A sum of squares for three coupled anharmonic coordinates

(a) A particle in three dimensions has H = −∇² + V with V = 9x⁴ − x²y²/4 + y⁴/4 + x²z/2 + z²/4 (ħ²/2m = 1). E₀ is its lowest energy. Enclose E₀ between a sum of squares and a Gaussian.
(b) As in (a), with V = 9x⁴ − x²y²/4 + 2y⁴ + x²z/2 + z²/4.
(c) As in (a), with V = 9x⁴ − x²y²/4 + 9y⁴ + x²z/2 + z²/4.

Bounds are rounded outwards (lower ones down, upper ones up). Gaps and percentages come from the rounded numbers as printed.

(a) For any real vector field W, H = ΣAᵢ†Aᵢ + U with Aᵢ = ∂ᵢ + Wᵢ and U = V + div W − |W|². So E₀ ≥ min U.

W = (5x/12, 5y/12, 5z/12) has div W = 5/4 and |W|² = 25x²/144 + 25y²/144 + 25z²/144, so
  U = 9x⁴ − x²y²/4 + y⁴/4 + x²z/2 − 25x²/144 − 25y²/144 + 11z²/144 + 5/4
    = 9(x² − y²/24 + z/36 − 61/2592)² + (15/64)(y² + 2z/45 − 661/1620)² + x²y²/2 + x²/4 + (149/2160)(z + 197/1341)² + 523339/434484
and E₀ ≥ 523339/434484 > 1.20.

W = (9x/5, 3y/5, 2z/5) has div W = 14/5 and |W|² = 81x²/25 + 9y²/25 + 4z²/25, so
  U = 9x⁴ − x²y²/4 + y⁴/4 + x²z/2 − 81x²/25 − 9y²/25 + 9z²/100 + 14/5
    = 9(x² − y²/36 + z/36 − 9/50)² + (35/144)(y² + z/35 − 162/175)² + x²y²/4 + (29/350)(z + 18/29)² + 41111/18125
and E₀ ≥ 41111/18125 > 2.26.

W = (2x, y/2, x²/2 + z/2) has div W = 3 and |W|² = x⁴/4 + x²z/2 + 4x² + y²/4 + z²/4, so
  U = 35x⁴/4 − x²y²/4 + y⁴/4 − 4x² − y²/4 + 3
    = (35/4)(x² − y²/70 − 8/35)² + (139/560)(y² − 86/139)² + 1361/556
and E₀ ≥ 1361/556 > 2.44.

Upper bound. Let ψ² be Gaussian with variances (α, β, δ) and mean (0, 0, z₀), so that its kinetic energy is 1/(4α) + 1/(4β) + 1/(4δ). Here ⟨V⟩ = 27α² − αβ/4 + 3β²/4 + z₀α/2 + z₀²/4 + δ/4. With α = 1/6, β = 2/3, δ = 1 and z₀ = −1/6, E₀ ≤ (3/2 + 3/8 + 1/4) + (3/4 − 1/36 + 1/3 − 1/72 + 37/144) = 493/144 < 3.43.

So 2.44 ≤ E₀ ≤ 3.43, a gap of 30% of the zero-point energy. Numerically (uncertified) E₀ ≈ 3.340. On the same scale the lower bounds 1.20, 2.26 and 2.44 miss it by 64%, 32% and 27%, and the upper by 2.7%.

(b) W = (2x, 4y/3, z/3) has div W = 11/3 and |W|² = 4x² + 16y²/9 + z²/9, so
  U = 9x⁴ − x²y²/4 + 2y⁴ + x²z/2 − 4x² − 16y²/9 + 5z²/36 + 11/3
    = 9(x² − y²/36 + z/36 − 17/72)² + (287/144)(y² + z/287 − 39/82)² + x²y²/4 + x²/4 + (1363/10332)(z + 644/1363)² + 21955/8178
and E₀ ≥ 21955/8178 > 2.68.

W = (2x, 5y/4, x²/2 + z/2) has div W = 15/4 and |W|² = x⁴/4 + x²z/2 + 4x² + 25y²/16 + z²/4, so
  U = 35x⁴/4 − x²y²/4 + 2y⁴ − 4x² − 25y²/16 + 15/4
    = (35/4)(x² − y²/35 − 8/35)² + (279/140)(y² − 313/744)² + x²y²/4 + 23333/7936
and E₀ ≥ 23333/7936 > 2.94.

Upper bound. Here ⟨V⟩ = 27α² − αβ/4 + 6β² + z₀α/2 + z₀²/4 + δ/4. With α = 1/6, β = 1/3, δ = 1 and z₀ = −1/6, E₀ ≤ (3/2 + 3/4 + 1/4) + (3/4 − 1/72 + 2/3 − 1/72 + 37/144) = 199/48 < 4.15.

So 2.94 ≤ E₀ ≤ 4.15, a gap of 30% of the zero-point energy. Numerically (uncertified) E₀ ≈ 4.020. On the same scale the lower bounds 2.68 and 2.94 miss it by 33% and 27%, and the upper by 3.2%.

(c) W = (2x/5, 2y/5, 2z/5) has div W = 6/5 and |W|² = 4x²/25 + 4y²/25 + 4z²/25, so
  U = 9x⁴ − x²y²/4 + 9y⁴ + x²z/2 − 4x²/25 − 4y²/25 + 9z²/100 + 6/5
    = 9(x² − y²/24 + z/36 − 2/225)² + (575/64)(y² + 2z/1725 − 64/1725)² + x²y²/2 + y²/2 + (191/2300)(z + 6/191)² + 141679/119375
and E₀ ≥ 141679/119375 > 1.18.

W = (2x, 2y, z/3) has div W = 13/3 and |W|² = 4x² + 4y² + z²/9, so
  U = 9x⁴ − x²y²/4 + 9y⁴ + x²z/2 − 4x² − 4y² + 5z²/36 + 13/3
    = 9(x² − y²/8 + z/36 − 2/9)² + (567/64)(y² + 2z/567 − 16/63)² + 2x²y² + (299/2268)(z + 144/299)² + 8845/2691
and E₀ ≥ 8845/2691 > 3.28.

W = (2x, 2y, 2z/5 + 1/10) has div W = 22/5 and |W|² = 4x² + 4y² + 4z²/25 + 2z/25 + 1/100, so
  U = 9x⁴ − x²y²/4 + 9y⁴ + x²z/2 − 4x² − 4y² + 9z²/100 − 2z/25 + 439/100
    = 9(x² − y²/36 + z/36 − 17/72)² + (1295/144)(y² + z/1295 − 593/2590)² + x²y²/4 + x²/4 + (2151/25900)(z + 178/717)² + 4077/1195
and E₀ ≥ 4077/1195 > 3.41.

W = (2x, 2y, x²/2 + z/2) has div W = 9/2 and |W|² = x⁴/4 + x²z/2 + 4x² + 4y² + z²/4, so
  U = 35x⁴/4 − x²y²/4 + 9y⁴ − 4x² − 4y² + 9/2
    = (35/4)(x² − 9y²/70 − 8/35)² + (4959/560)(y² − 1264/4959)² + 2x²y² + 34391/9918
and E₀ ≥ 34391/9918 > 3.46.

Upper bound. Here ⟨V⟩ = 27α² − αβ/4 + 27β² + z₀α/2 + z₀²/4 + δ/4. With α = 1/6, β = 1/6, δ = 1 and z₀ = −1/6, E₀ ≤ (3/2 + 3/2 + 1/4) + (3/4 − 1/144 + 3/4 − 1/72 + 37/144) = 359/72 < 4.99.

So 3.46 ≤ E₀ ≤ 4.99, a gap of 31% of the zero-point energy. Numerically (uncertified) E₀ ≈ 4.895. On the same scale the lower bounds 1.18, 3.28, 3.41 and 3.46 miss it by 76%, 33%, 30% and 29%, and the upper by 1.9%.